NH⁷⁺ at a bond length of 0.15: a two-sided bound from Temple's inequality, and the terms that raise the lower bound

An electron moves around two fixed nuclei on the z axis: A, of charge 7, at z = −0.075, and B, of charge 1, at z = 0.075. Its distances are a from A and b from B. E is the ground-state energy. In atomic units, without the constant Coulomb energy between A and B,
  H = −∇²/2 + V, with V = −7/a − 1/b.
The task is to bound E from both sides, without a basis set. Proved bounds are rounded outwards at each step, starting from unrounded values. The window and the final percentages come from the printed energies, and a number after “at most” is rounded up.

The configurations are |a − b| ≤ 0.15 ≤ a + b. Let c = (a² + b² − 0.0225)/(2ab), the cosine of the angle between the directions to A and B. The lowest state is unique and has no nodes, so it is a function of a and b. With Δ = ∇²,
  |∇a|² = 1, |∇b|² = 1, ∇a·∇b = c, Δa = 2/a, Δb = 2/b.

Let E₁ be the next level among states of this form, or the start of their continuum if there is none. On these states (H − E)(H − E₁) ≥ 0, as no level lies between. For a trial state with mean ⟨H⟩ < E₁ and variance σ² = ⟨H²⟩ − ⟨H⟩², that gives
  ⟨H⟩ − σ²/(E₁ − ⟨H⟩) ≤ E ≤ ⟨H⟩ (Temple's inequality).
E₁ may be replaced by a proved lower bound that is still above ⟨H⟩, but not by a variational estimate, which is too high. So first bound E₁ from below.

Give the nuclei shares κ₁ and κ₂ of the kinetic energy, with κ₁ + κ₂ = 1. The two parts are hydrogen-like, with levels −49/(2κ₁n²) and −1/(2κ₂n²) for n ≥ 1. At the best split, these add up to −(7/n₁ + 1/n₂)²/2. By Weyl's inequality, n₁ = n₂ = 1 bounds the lowest level, and n₁ = 2, n₂ = 1 the second. This proves E₁ ≥ −10.125.

That argument ignores how much the two nuclei's lowest orbitals overlap. The Birman–Schwinger principle uses it. Let T = (k² − ∇²)/2. The eigenvalues of T⁻¹(1/a) are 1/(kn) for n ≥ 1, and the largest belongs to the Sturmian exp(−ka). So in the inner product ⟨f|T|g⟩,
  kT⁻¹(7/a + 1/b) ≤ 4 + (7Π₁ + Π₂)/2,
where Π₁ and Π₂ project on the two nuclei's Sturmians. Their overlap is O = (1 + w) exp(−w), with w = 0.15k, so the second largest eigenvalue of 7Π₁ + Π₂ is Λ = 4 − √(9 + 7O²). At most one level lies below −k²/2 if 4 + Λ/2 ≤ k. Iterate, working from unrounded values and rounding k up:
  k | O | Λ | 4 + Λ/2
  4.5 | 0.8528 | 0.2462 | 4.1231
  4.13 | 0.8716 | 0.2161 | 4.1080
  4.11 | 0.8726 | 0.2144 | 4.1072
The condition holds at k = 4.11, which proves E₁ ≥ −8.5.

The better of these is E₁ ≥ −8.5. Now take ψ = P exp(−S). For any function g,
  H(g exp(−S)) = (Wg + ∇S·∇g − Δg/2) exp(−S), with W = V + ΔS/2 − |∇S|²/2.
The variance is the mean square of Hψ/ψ − ⟨H⟩, the deviation of the local energy. Each round shows how much of it lies in a few regions, but chooses its term by scanning a fixed list of 21 terms for P and 3 for S. A constant in a denominator is tried at two values, and the better is used. Terms are ranked by the lower bound that they give. The best term, one of the next four, the one with the lowest ⟨H⟩ and a few drawn at random are shortlisted and optimized more thoroughly, and the best of them is kept. A large variational calculation, which is no part of the proof, is done first to set the regions and the constants, to measure gains and to judge when to stop.
The tables below are only computed. Those of the shortlists use unrounded values, and leave out near-ties with the best. For each state that is kept, P is optimized again after S is rounded, and ⟨H⟩ and σ² are enclosed by quadrature with rigorous error bounds.

Start with S = 6.93a + 0.65b and P = 1. The local energy is
  W = −0.07/a − 0.35/b − 24.2237 − 4.5045c,
so its mean and variance follow from those of its terms, which are shown rounded:
  term | mean | covariances with the terms so far
  1/a | 7.37184 | 52.67
  1/b | 5.36074 | 5.64, 16.08
  c | 0.679761 | −1.289, −0.913, 0.1412
Then ⟨H⟩ ≈ −29.67797 and σ² ≤ 1.68. Temple's correction is at most 1.68/21.1 ≤ 0.0797, which proves −29.7577 ≤ E ≤ −29.6779.

Round 1. Of four regions, which may overlap, those with the most variance are:
  region | probability | share of σ² | mean deviation there
  a < 0.06 | 6% | 21% | 0.4
  b < 0.1 | 7% | 61% | −0.6
  c < 0.1 | 9% | 47% | 1.8
With S = αa + βb, some shortlisted terms for P have these values of ∇S·∇g − Δg/2:
  g = b(a − b)²: −a²/b + 6a + 2b²/a − 9b − 2ac + 4bc + 2αab − 2αb² + βa² − 4βab + 3βb² + αa²c − 4αabc + 3αb²c + 2βabc − 2βb²c
  g = (a + b)²: −2(a + b)/a − 2(a + b)/b − 2(1 + c) + 2α(1 + c)(a + b) + 2β(1 + c)(a + b)
  g = (a − b)²: −2(a − b)/a + 2(a − b)/b + 2(c − 1) + 2α(1 − c)(a − b) + 2β(a − b)(c − 1)
  g = 1/(0.1 + b): 1/(b(0.1 + b)²) − β/(0.1 + b)² − αc/(0.1 + b)² − 1/(0.1 + b)³
  g = (a − b)³: −3(a − b)²/a + 3(a − b)²/b + 6(a − b)(c − 1) + 3α(1 − c)(a − b)² + 3β(a − b)²(c − 1)
With all the parameters optimized again for each shortlisted term:
  term | its coefficient | ⟨H⟩ | σ² | lower bound
  b(a − b)² in P | 4.1 | −29.68096 | 0.928 | −29.7248
  (a + b)² in P | −0.061 | −29.67576 | 1.70 | −29.7562
  (a − b)² in P | 0.85 | −29.68007 | 0.169 | −29.6880
  1/(0.1 + b) in P | 0.0073 | −29.66813 | 1.17 | −29.7234
  (a − b)³ in P | −1.1 | −29.67872 | 1.59 | −29.7539
Keep (a − b)² in P, although b(a − b)² in P gives a lower ⟨H⟩. Rounded, S = 6.78a + 0.71b and P = 1 + 0.86(a − b)².
Then ⟨H⟩ ≈ −29.679842 and σ² ≤ 0.174. Temple's correction is at most 0.174/21.1 ≤ 0.00825, which proves −29.68810 ≤ E ≤ −29.67984.

Round 2. Of four regions, which may overlap, those with the most variance are:
  region | probability | share of σ² | mean deviation there
  b < 0.1 | 7% | 17% | 0.11
  a > 0.4 | 7% | 20% | 0.71
  c < 0.1 | 9% | 16% | 0.08
With S = αa + βb, some shortlisted terms for P have these values of ∇S·∇g − Δg/2:
  g = 1/(1 + a + b): 1/(a(1 + a + b)²) + 1/(b(1 + a + b)²) − α(1 + c)/(1 + a + b)² − β(1 + c)/(1 + a + b)² − 2(1 + c)/(1 + a + b)³
  g = a: −1/a + α + βc
  g = 1/(a + b): 1/(a(a + b)²) + 1/(b(a + b)²) − α(1 + c)/(a + b)² − β(1 + c)/(a + b)² − 2(1 + c)/(a + b)³
  g = a(a − b)²: 2a²/b − 9a − b²/a + 6b + 4ac − 2bc + 3αa² − 4αab + αb² − 2βa² + 2βab − 2αa²c + 2αabc + 3βa²c − 4βabc + βb²c
  g = (a + b)³: −3(a + b)²/a − 3(a + b)²/b − 6(1 + c)(a + b) + 3α(1 + c)(a + b)² + 3β(1 + c)(a + b)²
With all the parameters optimized again for each shortlisted term:
  term | its coefficient | ⟨H⟩ | σ² | lower bound
  1/(1 + a + b) in P | −0.18 | −29.683094 | 0.0457 | −29.68525
  a in P | −0.73 | −29.680328 | 0.105 | −29.68530
  1/(a + b) in P | −0.0015 | −29.682682 | 0.0610 | −29.68556
  a(a − b)² in P | 1.5 | −29.680241 | 0.130 | −29.68640
  (a + b)³ in P | −0.056 | −29.681051 | 0.133 | −29.68732
  b(a − b)² in P | −1.2 | −29.679728 | 0.152 | −29.68689
Keep 1/(1 + a + b) in P. Rounded, S = 6.93a + 0.86b and P = 1 + 0.73(a − b)² − 0.185/(1 + a + b).
Then ⟨H⟩ ≈ −29.683037 and σ² ≤ 0.0472. Temple's correction is at most 0.0472/21.1 ≤ 0.00224, which proves −29.68528 ≤ E ≤ −29.68303.

Round 3. Of four regions, which may overlap, those with the most variance are:
  region | probability | share of σ² | mean deviation there
  a < 0.06 | 6% | 22% | −0.20
  b < 0.1 | 7% | 49% | 0.30
  c < 0.1 | 9% | 46% | 0.09
With S = αa + βb, some shortlisted terms for P have these values of ∇S·∇g − Δg/2:
  g = b: −1/b + β + αc
  g = ab: −a/b − b/a − c + αb + βa + αac + βbc
  g = 1/(0.1 + a): 1/(a(0.1 + a)²) − α/(0.1 + a)² − βc/(0.1 + a)² − 1/(0.1 + a)³
With all the parameters optimized again for each shortlisted term:
  term | its coefficient | ⟨H⟩ | σ² | lower bound
  (a − b)³ in P | 0.74 | −29.6832381 | 0.00540 | −29.683493
  b in P | 0.41 | −29.6827578 | 0.0450 | −29.68488
  ab in P | 0.21 | −29.6832102 | 0.0420 | −29.68519
  1/(0.1 + a) in P | −0.00069 | −29.6832786 | 0.0321 | −29.68479
  a in P | −0.50 | −29.6821365 | 0.0506 | −29.68453
  (a + b)³ in P | 0.016 | −29.6831724 | 0.0431 | −29.68521
Keep (a − b)³ in P, although 1/(0.1 + a) in P gives a lower ⟨H⟩. Rounded, S = 6.95a + 0.83b and P = 1 + 0.77(a − b)² − 0.18/(1 + a + b) + 0.74(a − b)³.
Then ⟨H⟩ ≈ −29.6832289 and σ² ≤ 0.00566. Temple's correction is at most 0.00566/21.1 ≤ 2.69×10⁻⁴, which proves −29.683498 ≤ E ≤ −29.683228.

Round 4. Of four regions, which may overlap, those with the most variance are:
  region | probability | share of σ² | mean deviation there
  a < 0.06 | 6% | 17% | 0.02
  a > 0.4 | 6% | 40% | −0.18
  c < 0.1 | 9% | 22% | 0.04
With S = αa + βb, some shortlisted terms for P have these values of ∇S·∇g − Δg/2:
  g = 1/(0.2 + a + b): 1/(a(0.2 + a + b)²) + 1/(b(0.2 + a + b)²) − α(1 + c)/(0.2 + a + b)² − β(1 + c)/(0.2 + a + b)² − 2(1 + c)/(0.2 + a + b)³
  g = a²: −3 + 2αa + 2βac
With all the parameters optimized again for each shortlisted term:
  term | its coefficient | ⟨H⟩ | σ² | lower bound
  1/(0.2 + a + b) in P | −0.0061 | −29.6833599 | 9.09×10⁻⁴ | −29.683403
  (a − b)³ in S | no gain (meaning under about 1% of what is left to gain)
  1/(a + b) in P | −0.00045 | −29.6833484 | 0.00135 | −29.683412
  (a + b)² in P | 0.049 | −29.6833246 | 0.00246 | −29.683441
  1/(0.1 + b) in P | no gain
  a² in P | 0.023 | −29.6832675 | 0.00470 | −29.683489
Keep 1/(0.2 + a + b) in P. Rounded, S = 6.905a + 0.784b and P = 1 + 0.84(a − b)² − 0.081/(1 + a + b) + 0.8(a − b)³ − 0.0061/(0.2 + a + b).
Then ⟨H⟩ ≈ −29.68335999 and σ² ≤ 9.26×10⁻⁴. Temple's correction is at most 9.26×10⁻⁴/21.1 ≤ 4.39×10⁻⁵, which proves −29.6834039 ≤ E ≤ −29.6833599.
The last table's best bound is within the search's tolerance of the large calculation's E, so stop here.

The window is 4.4×10⁻⁵ wide, at most 1.5×10⁻⁶ of the binding energy below the continuum at 0. The large variational calculation gives E ≈ −29.6833613 and E₁ ≤ −7.9 (computed). So 97% of the window lies below E, and a better bound on E₁ could cut Temple's correction by at most 3%.